20 spin-polarized electrons on Haldane's sphere at 2l = 46 with V₁, V₃ and V₅ repulsion

N = 20 spin-polarized electrons share the 47 orbitals of one Landau level on a sphere, a finite shell with l = 23. That is the value 2l = (5/2) N − 4 of Jain's ν = 2/5 state. With n_m the number of pairs of angular momentum 2l − m (m odd), and Haldane's pseudopotentials V_m as coefficients,
H = n₁ + 0.4 n₃ + 0.1 n₅.
Bound the ground-state energy E.

Bounds are rounded outwards (lower ones down, upper ones up), and the certificate's constant down. Gaps come from the printed numbers.

The 23 numbers n_m ≥ 0 sum to 190. Spread evenly over the pair states they give 23.57, the mean energy of all 9.8×10¹² states. The occupations 11000000011111111000000000000111111110000000011 of the L_z orbitals give E ≤ 17.12. An unrestricted determinant (1 s) gives E ≤ 16.69. Gaps to the best upper bound are given as shares of the 6.88 gained below that mean.

Minimizing ⟨H⟩ over mean n_m, under conditions that every state obeys, bounds E from below. The rank-k density multipole has the square G_k = 20 + 2 Σ R_k(m) n_m ≥ 0, where the 6j symbol in R_k(m) = 47(−1)^m{23 23 46−m; 23 23 k} makes it a polynomial in x = (46 − m)(47 − m)/1104 − 1: R₁ = x, R₂ = (1104 x² + x − 368)/735.
The G_k with k ≤ 2 leave the bound at the trivial 0.
With G₁, …, G₃ alone, the minimum 3.97 has n₅ ≈ 39.72, n₇ ≈ 58.01, n₂₅ ≈ 58.12 and n₂₇ ≈ 34.15, where R₃ ≈ −0.402, −0.446, 0.382, 0.280 and G₁ = G₂ = G₃ = 0. Dually, with rounded multipliers, every V_m ≥ 0.0574 + 0.2303 R₁ + 0.2684 R₂ + 0.1955 R₃, and Σ R_k n_m ≥ −10, so E ≥ 190·0.0574 − 10·0.6942 ≥ 3.96.
With G₁, …, G₄ alone, the minimum 9.36 has n₃ ≈ 6.10, n₅ ≈ 69.28, n₁₉ ≈ 61.46, n₂₁ ≈ 32.88 and n₄₅ ≈ 20.27, where R₄ ≈ −0.401, −0.378, 0.049, −0.131, 0.982 and G₁ = G₂ = G₃ = G₄ = 0. Dually, again with rounded multipliers, every V_m ≥ 0.1270 + 0.3946 R₁ + 0.4905 R₂ + 0.4074 R₃ + 0.1853 R₄, so E ≥ 190·0.1270 − 10·1.4778 ≥ 9.35.
With G₁, …, G₅ alone, the minimum 12.53 has n₁ ≈ 6.38, n₅ ≈ 61.56, n₁₅ ≈ 26.25, n₁₇ ≈ 51.22, n₃₁ ≈ 13.68 and n₃₃ ≈ 30.91, where R₅ ≈ −0.161, −0.069, −0.176, −0.317, 0.417, 0.336 and G₁ = G₂ = G₃ = G₄ = G₅ = 0.
With G₁, …, G₆ alone, the minimum 12.54 has n₁ ≈ 7.16, n₅ ≈ 53.80, n₇ ≈ 10.54, n₁₅ ≈ 7.56, n₁₇ ≈ 67.87, n₃₁ ≈ 7.37 and n₃₃ ≈ 35.71, where R₆ ≈ −0.337, 0.243, 0.317, −0.256, −0.067, −0.361, −0.417 and G₁ = G₂ = G₃ = G₄ = G₅ = G₆ = 0.
Each row gives the bound, and the multipole that its minimum violates most, both from unrounded n_m.
conditions | E ≥ | gap | worst multipole | time
G_k, k ≤ 2 | 0.00 | 243% | G₃ = −172 | 2 ms
G_k, k ≤ 3 | 3.97 | 185% | G₄ = −102 | 3 ms
G_k, k ≤ 4 | 9.36 | 107% | G₅ = −93 | 3 ms
G_k, k ≤ 5 | 12.53 | 60% | G₉ = −44 | 4 ms
G_k, k ≤ 6 | 12.54 | 60% | G₉ = −46 | 4 ms
G_k, k ≤ 8 | 12.54 | 60% | G₉ = −46 | 5 ms
G_k, k ≤ 10 | 12.83 | 56% | G₁₁ = −43 | 8 ms
G_k, k ≤ 12 | 12.95 | 54% | G₂₁ = −25 | 10 ms
G_k, k ≤ 16 | 12.95 | 54% | G₂₁ = −25 | 30 ms
G_k, k ≤ 20 | 12.96 | 54% | G₂₃ = −12 | 90 ms
G_k, k ≤ 28 | 12.97 | 54% | G₄₄ = −1.1 | 0.2 s
G_k, k ≤ 46 | 12.98 | 54% | all ≥ 0 | 0.5 s

A rounded certificate for the full linear program subtracts
0.2084 G₁ + 0.2525 G₂ + 0.2145 G₃ + 0.1236 G₄ + 0.0477 G₅ + 0.0029 G₈ + 0.0117 G₉ + 0.0059 G₁₀ + 0.0034 G₁₁ + 0.0003 G₂₀ + 0.0004 G₂₁ + 0.0004 G₂₂ + 0.0002 G₂₃ + 0.006 G₄₄
from H, leaving the constant −17.55800 and pair energies ≥ 0.16066. So E ≥ 190·0.16066 − 17.55800 ≥ 12.96. The best trial state's excess of 3.73 over that sits, by unrounded values, in G₃ (25%), G₄ (21%), G₂ (16%), G₅ (11%), G₁ (5%) and G₉ (5%), with the other 17% in smaller terms. The unrounded certificate, which isn't printed, proves the stronger 12.98.

For cubic O, O†O + OO† has no three-body part, so it constrains the n_m too. Its positivity for O = a†a†a† (T1: 65 blocks up to 8×8, 0.2 s) gives 13.54 (gap 46%). Adding O = a†a†a (T2: 69 blocks up to 23×23, 0.7 s) gives 14.54 (gap 31%). In all, 14.54 ≤ E ≤ 16.69, with the lower bound from the run with T2, whose own certificate isn't printed.

The mean n_m for m ≤ 19 at each optimum, and the structure factor from all the unrounded n_m (uncertified):
m | x | spread evenly | linear program | + T1, T2 | best trial
1 | 0.88 | 15.99 | 6.64 | 4.56 | 8.47
3 | 0.71 | 15.29 | 6.09 | 19.92 | 16.07
5 | 0.56 | 14.59 | 39.12 | 20.20 | 17.92
7 | 0.41 | 13.89 | 19.69 | 14.97 | 15.70
9 | 0.27 | 13.18 | 0 | 10.31 | 13.05
11 | 0.14 | 12.48 | 0 | 10.23 | 11.21
13 | 0.02 | 11.78 | 11.88 | 11.21 | 10.47
15 | −0.10 | 11.07 | 16.30 | 13.05 | 10.81
17 | −0.21 | 10.37 | 17.24 | 12.12 | 11.30
19 | −0.32 | 9.67 | 17.65 | 11.48 | 11.13
G_k/20 for k = 1, …, 12, linear program: 0, 0, 0, 0, 0, 1.00, 4.16, 0, 0, 0, 0, 1.80.
+ T1, T2: 0.00, 0.01, 0.04, 0.11, 0.30, 0.94, 1.70, 1.20, 1.01, 0.94, 0.90, 0.82.
Best trial: 0.04, 0.12, 0.22, 0.32, 0.43, 1.23, 1.00, 0.93, 0.76, 0.90, 0.75, 0.73.

Adding ⟨H⟩ ≤ 16.7 (just above the upper bound) and extremizing each quantity proves that every ground state has 2.41 ≤ ⟨n₁⟩ ≤ 13.21, 3.37 ≤ ⟨n₃⟩ ≤ 29.87, 2.99 ≤ ⟨G₆⟩ ≤ 56.66 and G₁ ≤ 10.6. As L(L + 1) = 552 G₁, its angular momentum is L ≤ 75, out of a possible 270.